A quantum dot of 15 unit cubes in three layers

Layer 1:
· · A B
C D · ·
E F · ·

Layer 2:
· · G ·
H I J ·
K L M ·

Layer 3:
· · · ·
· N · ·
· O · ·

Layers are stacked along z, with x to the right and y up the page. Bound the lowest eigenvalue λ of the continuum −∇² in the union of A to O, with ψ = 0 on its surface. Which shared faces matter most to the lower bound?

Bounds are rounded outwards (lower ones down, upper ones up). Gaps and losses come from the printed bounds.

Enlarging the dot lowers λ, so the enclosing 4×3×3 box gives λ ≥ π²(1/16 + 1/9 + 1/9) ≥ 2.810. The ball of the same volume 15, with a radius just under 1.5300, lies lower too (Faber–Krahn), so λ ≥ π²/1.5300² ≥ 4.216. Along a wall-to-wall chord of length ℓ, the kinetic energy is at least π²/ℓ² per unit probability. Summed over the axis-parallel chords through a point, 1/ℓ² is 1/9 + 1/9 + 1/4 = 17/36 in I and L; 1/9 + 1/4 + 1/4 = 11/18 in D, F, H and K; 1/4 + 1/4 + 1/4 = 3/4 in C and E; 1/9 + 1/9 + 1 = 11/9 in J and M; 1/9 + 1/4 + 1 = 49/36 in G, N and O; 1/4 + 1/4 + 1 = 3/2 in A; and no less in B. So λ ≥ 17π²/36 ≥ 4.660.

A plane section, which costs at least its own lowest level (certified separately), can replace two of the chords. Each cube then pays for its section and for the chord normal to it.

normal | sections and their lower bounds | a cheapest cube | λ ≥
x | DFILNO 3.56; CEHK 4.93; AGJM 9.35; B 19.73 | I: 3.56 + π²/9 | 4.65
y | CDHIJN, EFKLMO 4.31; ABG 9.58 | J: 4.31 + π²/9 | 5.40
z | GHIJKLM 3.47; CDEF 4.93; AB, NO 12.33 | I: 3.47 + π²/9 | 4.56

The inscribed 2×2×2 box CDEFHIKL gives λ ≤ 3π²/4 ≤ 7.403. A better trial state mixes the normalized ground states of three boxes, each extended by zero: u₁ on CDEFHIKL (2×2×2, level 7.403), u₂ on DFILNO (1×2×3, level 13.44) and u₃ on HIJKLM (3×2×1, level 13.44). Where they overlap, (∫uᵢuⱼ, ∫∇uᵢ·∇uⱼ) is (0.486, 2.94) for u₁u₂ and u₁u₃; (0.512, 2.40) for u₂u₃. These are rounded to the safe side, and ψ = 20u₁ + 2u₂ + 3u₃ has ∫ψ² ≥ 516.344 and ∫|∇ψ|² ≤ 3752.72, so λ ≤ 7.268.

Hersch's method gives each shared face its own number p, and adds p∫ψ² over that face to the energy on one side and −p∫ψ² on the other, which changes nothing in total. Each cube then separates into intervals with these Robin coefficients at their ends (∞ at walls), and λ is at least the lowest cube's level. The table gives each interval's two coefficients and its ground state, with rounded constants and coordinates measured within the cube, and adds up the exact levels, each rounded down.

cube | x ends: ground state | y | z | level ≥
A | (∞, 3.6): sin(2.53x) | (∞, ∞): sin(πy) | (∞, −3.1): sinh(3.09z) | 6.39 + 9.86 − 9.54 = 6.71
B | (−3.6, ∞): sinh(3.59(1−x)) | (∞, ∞): sin(πy) | (∞, ∞): sin(πz) | −12.93 + 9.86 + 9.86 = 6.79
C | (∞, −0.2): sin(1.43x) | (0, ∞): cos(πy/2) | (∞, −0.2): sin(1.43z) | 2.05 + 2.46 + 2.05 = 6.56
D | (0.2, ∞): sin(1.69(1−x)) | (0, ∞): cos(πy/2) | (∞, −0.6): sin(1.05z) | 2.85 + 2.46 + 1.10 = 6.41
E | (∞, −0.2): sin(1.43x) | (∞, 0): sin(πy/2) | (∞, −0.2): sin(1.43z) | 2.05 + 2.46 + 2.05 = 6.56
F | (0.2, ∞): sin(1.69(1−x)) | (∞, 0): sin(πy/2) | (∞, −0.6): sin(1.05z) | 2.85 + 2.46 + 1.10 = 6.41
G | (∞, ∞): sin(πx) | (−3.1, ∞): sinh(3.09(1−y)) | (3.1, ∞): sin(2.47(1−z)) | 9.86 − 9.54 + 6.09 = 6.41
H | (∞, −0.6): sin(1.05x) | (0, ∞): cos(πy/2) | (0.2, ∞): sin(1.69(1−z)) | 1.10 + 2.46 + 2.85 = 6.41
I | (0.6, 2.2): sin(1.41(1−x) + 0.57) | (0, ∞): cos(πy/2) | (0.6, 2.4): sin(1.43(1−z) + 0.54) | 1.97 + 2.46 + 2.04 = 6.47
J | (−2.2, ∞): sinh(2.14(1−x)) | (−0.1, 3.1): sin(1.13(1−y) + 0.35) | (∞, ∞): sin(πz) | −4.58 + 1.28 + 9.86 = 6.56
K | (∞, −0.6): sin(1.05x) | (∞, 0): sin(πy/2) | (0.2, ∞): sin(1.69(1−z)) | 1.10 + 2.46 + 2.85 = 6.41
L | (0.6, 2.5): sin(1.44(1−x) + 0.52) | (∞, 0): sin(πy/2) | (0.6, 2.4): sin(1.43(1−z) + 0.54) | 2.07 + 2.46 + 2.04 = 6.57
M | (−2.5, ∞): sinh(2.46(1−x)) | (∞, 0.1): sin(1.63y) | (∞, ∞): sin(πz) | −6.08 + 2.66 + 9.86 = 6.44
N | (∞, ∞): sin(πx) | (0, ∞): cos(πy/2) | (−2.4, ∞): sinh(2.36(1−z)) | 9.86 + 2.46 − 5.56 = 6.76
O | (∞, ∞): sin(πx) | (∞, 0): sin(πy/2) | (−2.4, ∞): sinh(2.36(1−z)) | 9.86 + 2.46 − 5.56 = 6.76

Hence λ ≥ 6.41, set by D, F, G, H and K, which beats the planes' 5.40. Subdividing tightens this. Each row below uses the optimal p on its grid for the lower bound, and Rayleigh–Ritz with piecewise triquadratic functions for the upper one. Graded parts grow as 1:3:5 from both ends.

parts per side | numbers p | functions | lower | upper | gap/upper | time
1 | 21 | 45 | 6.50 | 6.91 | 5.9% | 10 ms
2 equal | 264 | 619 | 6.59 | 6.84 | 3.7% | 60 ms
4 equal | 2496 | 6231 | 6.69 | 6.82 | 1.9% | 0.8 s
4 graded | 2496 | 6231 | 6.726 | 6.806 | 1.2% | 0.8 s
6 graded | 8856 | 22595 | 6.760 | 6.802 | 0.62% | 6.3 s

The undivided cubes give 6.509 with optimal p. Here one face at a time is held at p = 0, a plain Neumann cut, and the others are re-optimized.

face | size of its best p | λ ≥ | loss
I–N | 2.46 | 6.150 | 0.359
L–M | 2.47 | 6.152 | 0.357
L–O | 2.45 | 6.158 | 0.351
I–J | 2.23 | 6.171 | 0.338
D–I | 0.59 | 6.426 | 0.083
K–L | 0.58 | 6.430 | 0.079
F–L | 0.57 | 6.431 | 0.078
H–I | 0.57 | 6.432 | 0.077
G–J | 3.09 | 6.484 | 0.025
C–D | 0.22 | 6.502 | 0.007
E–F or E–K | 0.21 | 6.502 | 0.007
C–H | 0.21 | 6.503 | 0.006
A–G | 3.14 | 6.507 | 0.002
A–B | 3.64 | 6.509 | <0.001

No other face costs more than the last row. The largest p, 3.64 at A–B, isn't the most needed: its two cubes hold <0.1% of the best trial state, and those of I–N hold 20%.